Thermal magnetization of the spin-½ Heisenberg ferromagnet in a field on the chain with second neighbours at T = 8

The infinite chain with second neighbours has a site at each integer. Sites that differ by 1 share a bond of type 1, and those that differ by 2 share a bond of type 2. Each site has Pauli matrices σ = (X, Y, Z), and H is the sum of −σᵢ·σⱼ over bonds of type 1, −(1/2) σᵢ·σⱼ over bonds of type 2 and −Zᵢ over sites. Bound ⟨Z₁⟩, where spin 1 is on the site at 0, in any equilibrium state at temperature T = 8 that has all of H's symmetries.

Bounds are rounded outwards (lower ones down, upper ones up), unless marked "about". Gaps come from the printed numbers.

In equilibrium no local operator a can lower the free energy, which gives the energy–entropy balance ⟨a†[H,a]⟩/T ≥ ⟨a†a⟩ ln(⟨a†a⟩/⟨aa†⟩). The right side is convex, and so at least its tangent (1 + t)⟨a†a⟩ − c⟨aa†⟩ whenever c ≥ eᵗ.

Let spins 2, 3, 4, 5 and 6 be those at positions 1, −1, 2, −2 and 3. Then [H, X₁] = 2iZ₁Y₂ + 2iZ₁Y₃ − 2iY₁Z₂ − 2iY₁Z₃ + iZ₁Y₄ + iZ₁Y₅ − iY₁Z₄ − iY₁Z₅ − 2iY₁ and [H, Z₁] = 2iY₁X₂ + 2iY₁X₃ − 2iX₁Y₂ − 2iX₁Y₃ + iY₁X₄ + iY₁X₅ − iX₁Y₄ − iX₁Y₅, and so on. Symmetry, with complex conjugation, reduces the averages needed below to m₁ = ⟨Z₁⟩, m₂ = ⟨X₁X₂⟩, m₃ = ⟨Z₁Z₂⟩, m₄ = ⟨X₂X₃⟩ and m₅ = ⟨Z₂Z₃⟩. Each inequality is scaled to whole numbers.

For a lower bound:
a = X₂ + iY₂ has ⟨a†a⟩ = 2 − 2m₁, ⟨aa†⟩ = 2 + 2m₁ and ⟨a†[H,a]⟩ = −4 − 8m₁ + 8m₂ + 8m₃ + 4m₄ + 4m₅, and with t = 1/2, c = 5/3 gives −1 + 32m₁ + 6m₂ + 6m₃ + 3m₄ + 3m₅ ≥ 0.
The positive operator (1 − X₁X₃)(1 − Y₁Y₃) gives 1 − 2m₂ − m₃ ≥ 0.
The positive operator (1 − X₂X₃)(1 − Y₂Y₃) gives 1 − 2m₄ − m₅ ≥ 0.
Added with weights 2, 6, 3, these make 7 + 64m₁ + 6m₃ + 3m₅ ≥ 0. As no m exceeds 1 in size, m₁ ≥ −1/4.

For an upper bound:
a = X₂ − iY₂ has ⟨a†a⟩ = 2 + 2m₁, ⟨aa†⟩ = 2 − 2m₁ and ⟨a†[H,a]⟩ = 4 + 16m₁ + 8m₂ + 8m₃ + 4m₄ + 4m₅, and with t = 1, c = 11/4 gives 4 − 15m₁ + 2m₂ + 2m₃ + m₄ + m₅ ≥ 0.
The positive operator (1 − X₁X₃)(1 − Y₁Y₃) gives 1 − 2m₂ − m₃ ≥ 0.
The positive operator (1 − X₂X₃)(1 − Y₂Y₃) gives 1 − 2m₄ − m₅ ≥ 0.
Added with weights 2, 2, 1, these make 11 − 30m₁ + 2m₃ + m₅ ≥ 0. As no m exceeds 1 in size, m₁ ≤ 7/15, about 0.467.

Imposing this for every a on k connected sites, at 12 equally spaced t up to ±0.6875, with stationarity and positive density matrices on k + 1 sites, is a semidefinite program. Gaps are relative to a 14-site cluster's uncertified 0.18.
k | shapes of k sites | unknown averages | m₁ ≥ | m₁ ≤ | gap | time
1 | 1 | 5 | −0.246 | 0.487 | 407% | 0.4 s
2 | 2 | 19 | 0.064 | 0.282 | 121% | 0.3 s
3 | 3 | 97 | 0.124 | 0.229 | 58% | 6 s

At k = 3, the range is [−1.000, 1.000] without the balance inequalities, [0.107, 0.436] with only the negative t, [0.101, 0.229] with only the positive t, and [0.123, 0.241] with four t up to ±0.5625. Leaving out stationarity changes neither end by as much as 0.001. At other temperatures, with the t spaced to suit, it is [0.031, 0.037] at T = 32, [0.064, 0.086] at T = 16, [0.218, 0.594] at T = 4 and [0.340, 0.914] at T = 2.